The order of the low levels of He₂H₂⁴⁺ (line with spacings R, 3R/2 and R, R = 1.5 bohr)

Two electrons move in the continuum around fixed nuclei: He(1), H(1), He(2) and H(2) lie on a line in that order, with spacings R, 3R/2 and R, where R = 1.5. In atomic units Ĥ = h₁ + h₂ + 1/r₁₂, with h = −∇²/2 − 2/r_He(1) − 1/r_H(1) − 2/r_He(2) − 1/r_H(2). Energies omit the nuclear repulsion, 2·2/1.5 + 2/2.25 + 1/3.75 + 4/3.75 + 2/5.25 ≈ 5.270. The point group is C∞v, of whose rotations about the z axis only multiples of 45° are used to sort the states. Levels are numbered 1¹Σ⁺, 2¹Σ⁺, … in each sector. How much of their order can be proved?

Bounds are rounded outwards (lower ones down, upper ones up). Gaps come from the printed numbers.

The states of h below −0.85 are counted by the eigenvalues above 1 of its Birman–Schwinger kernel. Expanding that in 2024 Sturmians, with a bound on the rest, shows that eigenvalue number 27 is at most 0.986, so there are only 26: 10×σ + 5×π + 2×δ + φ. Gaussian orbitals |i⟩ approximate those, and 5×σ + 3×π more allow for correlation. Bounds on their residuals prove h ≥ Σ eᵢ|i⟩⟨i| − 0.85(1 − P), where P projects on all 37. These are the main ones used below, with their radius about the centre of charge, their mean inverse distance from each kind of centre (which shows where they sit) and their e:

orbital | √⟨r²⟩ | ⟨1/r_He(1)⟩ | ⟨1/r_H(1)⟩ | ⟨1/r_He(2)⟩ | ⟨1/r_H(2)⟩ | e
1σ | 1.65 | 0.29 | 0.46 | 1.96 | 0.68 | −3.660
2σ | 2.31 | 1.85 | 0.80 | 0.33 | 0.21 | −3.465
3σ | 1.76 | 0.74 | 1.09 | 0.53 | 0.38 | −2.494
4σ | 2.85 | 0.30 | 0.42 | 0.76 | 1.13 | −2.051
1π | 2.2 | 0.38 | 0.51 | 0.54 | 0.36 | −1.890

Without repulsion a configuration has its bare energy, the sum of its e. A state with an electron outside P is only known to lie above −3.660 − 0.85 = −4.510, a ceiling on every bound from these orbitals. Bazley's projection restores part of the repulsion: by Cauchy–Schwarz, 1/r₁₂ is at least the operator that is (Q r₁₂ Q)⁻¹ on a set Q of configurations and 0 elsewhere, so that replacement lowers every level. Here Q holds all 1369 products, and the true Ĥ in the same space gives upper bounds (35 s). Each gap is relative to the level's distance below the one-electron ion at −3.656.

level | leading configuration (uncertified) | its bare energy | lower | upper | gap
1¹Σ⁺ | 1σ 2σ 91% | −3.660 − 3.465 = −7.125 | −6.844 | −6.831 | 0.41%
1³Σ⁺ | 1σ 2σ over 99% | −3.660 − 3.465 = −7.125 | −6.840 | −6.828 | 0.38%
2¹Σ⁺ | (1σ)² 85% | −3.660 − 3.660 = −7.320 | −6.293 | −6.208 | 3.3%
3¹Σ⁺ | (2σ)² 84% | −3.465 − 3.465 = −6.930 | −5.989 | −5.916 | 3.2%
2³Σ⁺ | 1σ 3σ 97% | −3.660 − 2.494 = −6.154 | −5.723 | −5.709 | 0.68%
4¹Σ⁺ | 1σ 3σ 89% | −3.660 − 2.494 = −6.154 | −5.660 | −5.627 | 1.7%
3³Σ⁺ | 2σ 3σ 85% | −3.465 − 2.494 = −5.959 | −5.507 | −5.491 | 0.87%
5¹Σ⁺ | 2σ 4σ 53% | −3.465 − 2.051 = −5.516 | −5.413 | −5.382 | 1.8%
4³Σ⁺ | 2σ 4σ 66% | −3.465 − 2.051 = −5.516 | −5.243 | −5.227 | 1.0%
5³Σ⁺ | 1σ 4σ 77% | −3.660 − 2.051 = −5.711 | −5.172 | −5.149 | 1.5%
1³Π | 1σ 1π 79% | −3.660 − 1.890 = −5.550 | −5.153 | −5.142 | 0.74%

The same calculation puts every other level at −5.140 or above, so exactly 5·1 + 5·3 + 1·6 = 26 states lie lower, counting each level's spin and spatial degeneracy. The proved order is {1¹Σ⁺, 1³Σ⁺} < 2¹Σ⁺ < 3¹Σ⁺ < 2³Σ⁺ < 4¹Σ⁺ < 3³Σ⁺ < 5¹Σ⁺ < 4³Σ⁺ < {5³Σ⁺, 1³Π}, with overlapping enclosures in braces. Repulsion puts 4³Σ⁺ below 5³Σ⁺, although 2σ 4σ starts 0.195 above 1σ 4σ.

Separate Temple–Lehmann bounds with correlated Gaussians narrow 1¹Σ⁺ to [−6.831908, −6.831797], 1³Σ⁺ to [−6.8285906, −6.8285507] and 1³Π to [−5.14691, −5.14310]. That sharpens the order to 1¹Σ⁺ < 1³Σ⁺ < 2¹Σ⁺ < 3¹Σ⁺ < 2³Σ⁺ < 4¹Σ⁺ < 3³Σ⁺ < 5¹Σ⁺ < 4³Σ⁺ < 5³Σ⁺ < 1³Π.

Where one configuration makes up at least half of both a triplet and a singlet of the same symmetry, the best of these enclosures test Hund's rule. The means are those of the pure configuration in each spin:

configuration | levels | ⟨r₁₂⟩ | ⟨1/r₁₂⟩ | singlet − triplet | lower level
1σ 2σ | 1³Σ⁺, 1¹Σ⁺ | 3.65, 3.48 | 0.290, 0.356 | [−0.0033573, −0.0032064] | singlet
1σ 3σ | 2³Σ⁺, 4¹Σ⁺ | 2.55, 2.40 | 0.460, 0.556 | [0.049, 0.096] | triplet
2σ 4σ | 4³Σ⁺, 5¹Σ⁺ | 4.48, 4.43 | 0.275, 0.321 | [−0.186, −0.139] | singlet